Two qubits with YY coupling, and one mode with transverse coupling

With Pauli matrices X, Y, Z and an untruncated oscillator a, in units of a's quantum,
H = 0.5(Z₁ + Z₂) + 0.25Y₁Y₂ + a†a + (X₁ + 0.5X₂)(a + a†).
Bound the ground energy E from below, by sums of squares and by constraints on the ground state's moments.

Bounds are rounded outwards (lower ones down, upper ones up). Gaps and percentages come from the printed numbers, unless stated otherwise.

H is real and commutes with Z₁Z₂(−1)^(a†a). A Ritz state with up to 16 quanta gives E ≤ −2.40661319, which is S ≈ 1.38 below the uncoupled level at −1.031. Dropping the square A†A with A = X₁ + 0.5X₂ + a leaves −1.25 + 0.5(Z₁ + Z₂) − X₁X₂ + 0.25Y₁Y₂, so E ≥ −2.8508, a gap of 0.32 S.

Any other squares A†A may be dropped too, if what remains acts on the qubits alone. Letting A combine a, a† and qubit operators of the same symmetry gives −2.5160, closing 75% of that gap. Further terms in A, the best pair first, with the runners-up in brackets:
Z₁Z₂a and Z₁Z₂a†: −2.4547, 89% closed (in their place, the pair with Y₁Y₂a would reach about −2.4585 and that with X₁X₂a −2.4721).
X₁X₂a and X₁X₂a†: −2.4382, 93% closed (in their place, the pair with Y₁Y₂a would reach about −2.4382 and that with Z₁a −2.4471).
Z₁a and Z₁a†: −2.4347, 94% closed (in their place, the pair with iY₁X₂a would reach about −2.4347 and that with Y₁Y₂a −2.4347).

Pruned and rounded, such a certificate is H = R + Σ Qᵢⱼvᵢ†vⱼ, with Q positive semidefinite and given by its lower triangle:
v = (X₁, iY₁, iY₁Z₂, Z₁X₂, iZ₁Y₂, a, a†, Z₁Z₂a, Z₁Z₂a†),
Q = [0.733; −0.228, 0.383; 0.057, 0.039, 0.432; 0.049, −0.346, −0.122, 0.378; 0.094, 0.075, 0.377, −0.19, 0.415; 0.368, −0.053, 0.024, −0.022, 0.015, 0.221; 0.094, −0.053, −0.02, 0.022, 0.015, 0.027, 0.028; 0.019, −0.031, 0.544, −0.06, 0.459, −0.019, −0.024, 0.721; 0.063, 0.031, −0.006, −0.06, 0.041, 0.024, 0.019, −0.027, 0.03].
Expanding reproduces H's terms with oscillators, for example:
X₁a: 0.368 + 0.094 + 0.544 − 0.006 = 1
X₂a: 0.459 + 0.041 = 0.5
a†a: 0.221 + 0.028 + 0.721 + 0.03 = 1
iY₁a: 0.053 − 0.053 = 0
iY₂a: 0.06 − 0.06 = 0
X₁Z₂a: −0.031 + 0.031 = 0
iY₁Z₂a: −0.019 + 0.063 − 0.024 − 0.02 = 0
Z₁X₂a: −0.022 + 0.022 = 0
iZ₁Y₂a: −0.015 + 0.015 = 0
a²: 0.027 − 0.027 = 0
What remains is R = −2.399 + 0.044Z₁ + 0.042Z₂ − 0.062(X₁X₂ − Y₁Y₂) + 0.076Z₁Z₂, whose lowest eigenvalue gives E ≥ −2.477. This short version closes 84% of the first gap.

Allowing every A that is linear in the oscillator is the same as minimizing ⟨H⟩ over moments of degree 2 with all ⟨A†A⟩ ≥ 0, and gives −2.4347. An eigenstate also has ⟨[H, O]⟩ = 0, which that optimum violates. Of the most violated cases, these four gain most, with shares from unrounded bounds:
[H, X₁Z₂a] = −Z₂ − 0.5iX₁Y₂ − X₁Z₂a + iY₁Z₂a − i(X₁Y₂a² + X₁Y₂a†a) has the mean −0.28. Imposed alone, it closes 46% of what is left.
[H, Z₁X₂a] = −0.5Z₁ − iY₁X₂ − Z₁X₂a + iZ₁Y₂a − 2i(Y₁X₂a² + Y₁X₂a†a) has the mean −0.27. Imposed alone, it closes 33% of what is left.
[H, X₁X₂a²] = −X₁a − 2X₂a − 2X₁X₂a² + i(X₁Y₂a² + Y₁X₂a²) has the mean 0.28. Imposed alone, it closes 21% of what is left.
[H, X₁a] = −1 − 0.5X₁X₂ − X₁a + iY₁a − 0.5iZ₁Y₂a has the mean 0.065. Imposed alone, it closes 15% of what is left.
A ground state has ⟨O†[H, O]⟩ ≥ 0 as well, since O cannot lower its energy. One case limits the fourth moment:
O = a²: ⟨2X₁a†²a + X₂a†²a + 2a†²a²⟩ ≤ 0.

In the table O runs over the products whose commutator fits the degree, and ⟨Oᵢ†[H, Oⱼ]⟩ is a positive matrix.
constraints | moments | lower bound | gap/S | time
degree 2: squares | 27 | −2.4347 | 0.020 | 20 ms
and [H, O] | 27 | −2.4093 | 0.0019 | 20 ms
and O†[H, O] | 27 | −2.40758 | 7.0e-4 | 40 ms
degree 4: squares alone | 65 | −2.4347 | 0.020 | 50 ms
and O†[H, O] for O = a² | 65 | −2.4144 | 0.0056 | 30 ms
and [H, O] | 65 | −2.4080 | 0.0010 | 40 ms
and O†[H, O] | 65 | −2.40661321* | 1.4e-8 | 0.2 s
*Proved, but the solver was too inaccurate to tell whether these constraints give more.
Squares of degree 4 alone gain nothing, as their quartic terms cannot cancel. The solver's residuals are bounded with the ground state's ‖aᵏψ‖ ≤ 1.5ᵏ, which follows from taking those powers for O. Maximizing ⟨H⟩ under the last row's constraints gives E ≤ −2.4034 with no trial state.

With ⟨H⟩ held below the Ritz bound, the sixth row encloses these moments of the equal mixture of ground states:
moment | first row's optimum (uncertified) | proved
⟨Z₁⟩ | −0.225 | [−0.23, −0.21]
⟨Z₂⟩ | −0.371 | [−0.39, −0.37]
⟨Y₁Y₂⟩ | −0.156 | [−0.088, −0.078]
⟨X₁a⟩ | −1.386 | [−1.39, −1.35]
⟨X₂a⟩ | −1.319 | [−1.33, −1.29]
⟨a²⟩ | 2.045 | [2.00, 2.05]
⟨a†a⟩ | 1.992 | [1.93, 1.99]